The one-dimensional exponential model of H₃⁺

Two electrons on a continuous line repel by w(r) = exp(−r/3), in atomic units. Fixed nuclei of charges 1, 1 and 1 at x = −2.5, 0 and 2.5 attract each with v(x) = −exp(−|x + 2.5|/3) − exp(−|x|/3) − exp(−|x − 2.5|/3). E is the lowest triplet. Nuclear repulsion is not included.

Bounds, including those on v and orbital energies, are rounded outwards (lower ones down, upper ones up). Gaps come from the printed numbers.

Cutting the line at ±9 with Neumann conditions can only lower E, and v ≥ −0.186 outside. With one or two electrons out there, their repulsion dropped and the rest bounded as below, the energy is at least −1.594 − 0.186 = −1.780 or −2 × 0.186 = −0.372. So a lower bound for |x| < 9 holds on the whole line, up to −1.780.

At the nuclei, v(0) = −exp(−5/6) − 1 − exp(−5/6) = −1.869 and v(2.5) = −exp(−5/3) − exp(−5/6) − 1 = −1.623. Inside the cuts, orbitals 1 to 4 have energies of at least −1.594, −1.306, −1.029, −0.698. Dropping w gives E ≥ −1.594 − 1.306 = −2.900.

A preliminary trial state gives E ≤ −2.53. Bazley's inequality w ≥ P[P(w + c)⁻¹P]⁻¹P − c holds for any projection P and shift c > 0. If P keeps the orbital products with energy under the cutoff −2.53 + c, all others stay at or above −2.53, and a finite matrix gives the bound. For the orbitals (1,2) alone, ⟨w⟩ ≈ 0.520 − 0.119 ≈ 0.401 would become 1/1.971 − 0.15 ≈ 0.357 at c = 0.15. The cutoff −2.38 keeps (1,2) and (1,3), where 1/(w + 0.15) ≈ [[1.971, 0], [0, 1.920]]. From unrounded entries and orbital energies, H becomes [[−2.542, 0], [0, −2.251]], which gives −2.542. The best trial state's main configurations in the first eight orbitals have these uncertified weights.
orbitals | energy | in that matrix's lowest state | in the best trial state
(1,2) | −1.594 − 1.306 = −2.900 | 1.0000 | 0.9343
(2,3) | −1.306 − 1.029 = −2.335 | left out | 0.0517
(1,4) | −1.594 − 0.698 = −2.292 | left out | 0.0135
(3,4) | −1.029 − 0.698 = −1.727 | left out | 0.0003
all others | – | under 0.0005 | 0.0002

Rayleigh–Ritz with walls at ±9 gives upper bounds, and gaps are relative to w's effect, 0.364.
c | cutoff | Neumann states | lower | upper | gap | time
0.15 | −2.38 | 2 | −2.542 | −2.498 | 12% | 30 ms
0.7 | −1.83 | 7 | −2.53634 | −2.53559 | 0.21% | 30 ms
1.5 | −1.03 | 22 | −2.53619 | −2.53608 | 0.030% | 30 ms
3 | 0.47 | 61 | −2.536160 | −2.536136 | 0.0066% | 40 ms
10 | 7.47 | 243 | −2.5361545 | −2.5361500 | 0.0012% | 90 ms
So −2.5361545 ≤ E ≤ −2.5361500. Removing one electron leaves H₃²⁺ in [−1.59380, −1.59379], costing 0.9423500 to 0.9423645.

Moving the three nuclei gives:
spacings | nuclear repulsion | that plus E
1.5, 1.5 | 2w(1.5) + w(3) = 1.5809 | [−1.30563, −1.30562]
2, 2 | 2w(2) + w(4) = 1.2904 | [−1.42244, −1.42242]
2.5, 2.5 | 2w(2.5) + w(5) = 1.05807202 | [−1.4780825, −1.4780779]
3, 3 | 2w(3) + w(6) = 0.8711 | [−1.49704, −1.49703]
4, 4 | 2w(4) + w(8) = 0.5967 | [−1.48035, −1.48033]
So along this path the total has a local minimum between (2.5, 2.5) and (4, 4).